Lattice gas on the oblique lattice, with V₁, V₂, V₃, V₄ and V₅′

The infinite oblique lattice consists of the integer points (x, y), with metric R² = 3x² + 2xy + 4y². Each site has an occupation n = 0 or 1, and H = Σ V nᵢnⱼ, counting each pair once, with couplings labelled by symmetry class.

class | R² | example | pairs per site
1 | 3 | (0,0) to (1,0) | 1
2 | 4 | (0,0) to (0,1) | 1
3 | 5 | (1,0) to (0,1) | 1
4 | 9 | (0,0) to (1,1) | 1
5′ | 12 | (0,0) to (2,0), a site at its midpoint | 1

Bound the least energy per site E₀ at each density θ from 0 to 1/2, for (V₁, V₂, V₃, V₄, V₅′) = (3, −2, 1, 1, 2), (8, 5, 3, 2, 2), (20, 9, 5, 3, 4) and (6, 2, 1, 2, 3).

With spatial averages θ = ⟨n⟩ and P = ⟨nᵢnⱼ⟩, the energy per site is E = V₁P₁ + V₂P₂ + V₃P₃ + V₄P₄ + V₅′P₅′. An inequality that holds in every state of a small cluster can be averaged over all the cluster's symmetry images. That makes it a linear constraint on these moments in any configuration, periodic or not. Below, a, b, c, … are the values on a cluster's sites, in order, and brackets give the classes of their pairs. Coexisting domains of two structures attain the chord between their points (θ, E). Kanamori's method proves a chord to be E₀ by writing E minus the chord as a sum of nonnegative terms.

For (3, −2, 1, 1, 2), E = 3P₁ − 2P₂ + P₃ + P₄ + 2P₅′. A search of periodic cells suggests these structures, with moments (θ, P₁, P₂, P₃, P₄, P₅′):
I: the empty lattice; (0, 0, 0, 0, 0, 0); E = 0
II: particles only where x ≡ 0 mod 3 (3-site cell); (1/3, 0, 1/3, 0, 0, 0); E = −2/3
III: particles only where x ≡ 0 mod 2 (2-site cell); (1/2, 0, 1/2, 0, 0, 1/2); E = 0

On the pair a (0,0), b (0,1) [in class 2], L₁ = ⟨b(1−a)⟩ = θ − P₂ ≥ 0.
Chord I–II is exact, as E + 2θ = 2L₁ + 3P₁ + P₃ + P₄ + 2P₅′ ≥ 0.
On the triangle a (0,0), b (2,0), c (1,1) [bc in class 3; ac in 4; ab in 5′], the integer N = a+b+c has ⟨N⟩ = 3θ and ⟨N²⟩ = 3θ + 2P₃ + 2P₄ + 2P₅′, so (N−1)(N−2) ≥ 0 gives L₂ = 1 − 3θ + P₃ + P₄ + P₅′ ≥ 0.
On (0,0), (1,0), (2,0) [ab, bc in 1; ac in 5′], (a+b+c−1)(a+b+c−2) ≥ 0 gives L₃ = 1 − 3θ + 2P₁ + P₅′ ≥ 0.
Chord II–III is exact, as E − (4θ − 2) = 2L₁ + L₂ + L₃ + P₁ ≥ 0.

So at chemical potential μ the ground state has θ = 1/3 for −2 < μ < 4. A linear program at fixed θ also bounds E₀, starting from the range that the one-site moment leaves each term alone (Fréchet's inequalities). The table gives its bound at the θ of II and III as larger clusters are admitted, and the worst gap there, relative to the 5/4 by which III beats a random arrangement with the same θ, which has E = 5/4.

θ | 1/3 | 1/2 | gap
each term alone (Fréchet) | −2/3 | −1 | 80%
plus L on ≤ 3 sites | −2/3 | 0 | 0

For (8, 5, 3, 2, 2), E = 8P₁ + 5P₂ + 3P₃ + 2P₄ + 2P₅′. The candidates are:
I: θ = 0, E = 0
IV: particles only where x + 2y ≡ 0 mod 4 (4-site cell); (1/4, 0, 0, 0, 0, 0); E = 0
V: particles only where x − y ≡ 0 mod 3 (3-site cell); (1/3, 0, 0, 0, 1/3, 0); E = 2/3
VI: particles only where x + 2y ≡ 0, 1 mod 4 (4-site cell); (1/2, 1/4, 0, 1/4, 1/4, 0); E = 13/4

Chord I–IV is exact, as E = 8P₁ + 5P₂ + 3P₃ + 2P₄ + 2P₅′ ≥ 0.
On the parallelogram a (0,0), b (1,0), c (0,1), d (1,1) [ab, cd in 1; ac, bd in 2; bc in 3; ad in 4], N = a+b+c+d has ⟨N⟩ = 4θ and ⟨N²⟩ = 4θ + 4P₁ + 4P₂ + 2P₃ + 2P₄, so (N−1)(N−2) ≥ 0 gives L₄ = 1 − 4θ + 2P₁ + 2P₂ + P₃ + P₄ ≥ 0.
Chord IV–V is exact, as E − (8θ − 2) = 2L₄ + 4P₁ + P₂ + P₃ + 2P₅′ ≥ 0.
On (0,0), (1,0), (0,1) [ab in 1; ac in 2; bc in 3], (a+b+c−1)(a+b+c−2) ≥ 0 gives L₅ = 1 − 3θ + P₁ + P₂ + P₃ ≥ 0.
Chord V–VI is exact, as E − ((31/2)θ − 9/2) = (3/2)L₃ + 2L₄ + L₅ + (1/2)P₅′ ≥ 0.
So θ = 1/4 for 0 < μ < 8 and θ = 1/3 for 8 < μ < 31/2. At θ = 1/2 the linear program's bound, with Fréchet's inequalities always kept, drops from 13/4 to 5/2 without L₃, 5/2 without L₄ and 3 without L₅. No other single L matters there.

For (20, 9, 5, 3, 4), E = 20P₁ + 9P₂ + 5P₃ + 3P₄ + 4P₅′. The candidates are:
I: θ = 0, E = 0
IV: θ = 1/4, E = 0
V: θ = 1/3, E = 1
VII: particles only where x + y ≡ 0 mod 2 (2-site cell); (1/2, 0, 0, 1/2, 1/2, 1/2); E = 6

Chord I–IV is exact, as E = 20P₁ + 9P₂ + 5P₃ + 3P₄ + 4P₅′ ≥ 0.
Chord IV–V is exact, as E − (12θ − 3) = 3L₄ + 14P₁ + 3P₂ + 2P₃ + 4P₅′ ≥ 0.
Chord V–VII is exact, as E − (30θ − 9) = 4L₃ + 3L₄ + 2L₅ + 4P₁ + P₂ ≥ 0.
So θ = 1/4 for 0 < μ < 12 and θ = 1/3 for 12 < μ < 30. At θ = 1/2 the linear program's bound drops from 6 to 4 without L₃, 9/2 without L₄ and 23/4 without L₅. No other single L matters there.

For (6, 2, 1, 2, 3), E = 6P₁ + 2P₂ + P₃ + 2P₄ + 3P₅′. The candidates are:
I: θ = 0, E = 0
IV: θ = 1/4, E = 0
VIII: particles only where x + y ≡ 0 mod 3 (3-site cell); (1/3, 0, 0, 1/3, 0, 0); E = 1/3
VI: θ = 1/2, E = 9/4

Chord I–IV is exact, as E = 6P₁ + 2P₂ + P₃ + 2P₄ + 3P₅′ ≥ 0.
Chord IV–VIII is exact, as E − (4θ − 1) = L₄ + 4P₁ + P₄ + 3P₅′ ≥ 0.
On (0,0), (1,0), (1,1) [ab in 1; bc in 2; ac in 4], (a+b+c−1)(a+b+c−2) ≥ 0 gives L₆ = 1 − 3θ + P₁ + P₂ + P₄ ≥ 0.
On a (−1,0), b (0,0), c (1,0), d (0,1) [ab, bc in 1; bd in 2; cd in 3; ad in 4; ac in 5′], N = a+b+c+d has ⟨N⟩ = 4θ and ⟨N²⟩ = 4θ + 4P₁ + 2P₂ + 2P₃ + 2P₄ + 2P₅′, so (N−1)(N−2) ≥ 0 gives L₇ = 1 − 4θ + 2P₁ + P₂ + P₃ + P₄ + P₅′ ≥ 0.
Chord VIII–VI is exact, as E − ((23/2)θ − 7/2) = (3/2)L₃ + L₆ + L₇ + (1/2)P₅′ ≥ 0.
So θ = 1/4 for 0 < μ < 4 and θ = 1/3 for 4 < μ < 23/2. At θ = 1/2 the linear program's bound drops from 9/4 to 3/2 without L₃ and 2 without L₆. No other single L matters there.

The searches whose results were kept took 0.01 s, with candidate clusters and inequalities already listed.